The ground-state spin of Fe₁₀Cu₅ as a pentagonal prism with all its sides capped

Sites 1…10 are Fe³⁺ (s = 5/2); sites 11…15 are Cu²⁺ (s = 1/2). H = Σ J Sᵢ·Sⱼ over 35 bonds (model values, cm⁻¹):
J = 50 on 1–2, 1–5, 2–3, 3–4, 4–5, 6–7, 6–10, 7–8, 8–9, 9–10
J = 40 on 1–11, 1–15, 2–11, 2–12, 3–12, 3–13, 4–13, 4–14, 5–14, 5–15, 6–11, 6–15, 7–11, 7–12, 8–12, 8–13, 9–13, 9–14, 10–14, 10–15
J = 20 on 1–6, 2–7, 3–8, 4–9, 5–10
Without diagonalizing, which total spin from 1/2 to 55/2 has the least energy E(S)? M is the total Sᶻ.

Bounds are rounded outwards (lower ones down, upper ones up). Differences and the percentage come from the printed bounds.

Lieb–Mattis fails on the loop 1–2–11–1, with its 3 antiferromagnetic bonds. A best collinear state turns 2, 4, 5, 6, 8 down and frustrates 12 bonds, for an energy −4750 + 2×1125 = −2500 and |M| = 5/2. Others tie with it at |M| = 1/2 and 3/2. A matrix-product state certifies E(1/2) ≤ −3699.7. Any sector with a lower bound above that is out.

Split H − 280M into solvable pieces and their symmetry images, whose minima add up to a lower bound. S(A) sums the spins on the sites A, and a ⊗ b → c gives the sizes of two spins and of their sum. M′ is a piece's own M:
  20 S(1,2,11)² − 100M′ is least at spin 3/2: 20×3.75 − 100×(3/2) = −75 [10 images]
  10 S(1,7)·S(2,6) − 40M′ is least at 5 ⊗ 5 → 3: 10×(−24) − 40×3 = −360; likewise S(1,10)·S(5,6), S(2,8)·S(3,7), S(3,9)·S(4,8) and S(4,10)·S(5,9)
Bonds in several pieces get their full J: 40 + 10 = 50 on 1–2; 2×10 = 20 on 1–6 (and bonds equivalent by symmetry). The pieces' fields total 2×100 + 2×40 = 280 on 1…10; 2×100 = 200 on 11…15. The field missing on single spins costs at most 5×80×(1/2) = 200. Subtract the squares' s(s+1) terms, 3650. The sum is −10×75 − 5×360 − 200 − 3650 = −6400, so at M = S, E(S) ≥ −6400 + 280S. That reaches −3699.7 at S ≈ 9.64, and excludes S ≥ 21/2.

A moment bound minimizes ⟨H⟩ requiring only ⟨O†O⟩ ≥ 0 for spin polynomials O of a given degree (at degree 3, scalars and vectors on connected sites), and that S² acts as S(S+1) in the moments used. Optimality adds two facts about a sector's lowest state: ⟨[H, Sᵢ·Sⱼ×Sₖ]⟩ = 0, and ⟨[O, [H, O]]⟩ ≥ 0 for O = Σ c Sᵢ·Sⱼ. Certified bounds on E(S) (costs are for S = 1/2), with a dash where one wasn't run:
S | multiplets | degree 1 (10 moments, <0.1 s) ≥ | degree 2 (305, 0.3 s) ≥ | + optimality (305, 0.9 s) ≥ | + degree 3 (2520, 14 s) ≥ | trial ≤
1/2 | 4,193,730 | −4522.0 | −3782.7 | −3765.5 | −3724.1 | −3699.7
3/2 | 8,021,114 | −4517.1 | −3767.6 | −3748.2 | −3709.0 | −3678.8
5/2 | 1.1×10⁷ | −4488.8 | −3728.4 | −3709.1 | −3672.8 | –
7/2 | 1.3×10⁷ | −4438.1 | −3664.7 | – | – | –
9/2 | 1.5×10⁷ | −4365.2 | −3578.3 | – | – | –
11/2 | 1.5×10⁷ | −4270.2 | −3469.3 | – | – | –
13/2 | 1.4×10⁷ | −4153.1 | −3337.5 | – | – | –
15/2 | 1.3×10⁷ | −4013.8 | −3183.0 | – | – | –
17/2 | 1.1×10⁷ | −3852.5 | −3005.5 | – | – | –
19/2 | 9,209,010 | −3669.0 | – | – | – | –
The spins not listed are already excluded.

Degree 1 removes S = 19/2; degree 2 removes S = 7/2 to 17/2; optimality removes none; degree 3 removes S = 5/2. E(1/2) is enclosed to 24.4 cm⁻¹ (0.66% of 3699.7). The bounds don't decide between S = 1/2 and 3/2. The trial energy for S = 3/2 is 20.9 cm⁻¹ above that for 1/2, and E(3/2) is enclosed to 30.2.

Uncertified, symmetrized ⟨Sᵢ·Sⱼ⟩ at S = 1/2 in the last relaxation (trial state in brackets), for one bond of each symmetry class: −5.91 (−5.86) on 1–2, −5.98 (−6.06) on 1–6, −0.21 (−0.20) on 1–11.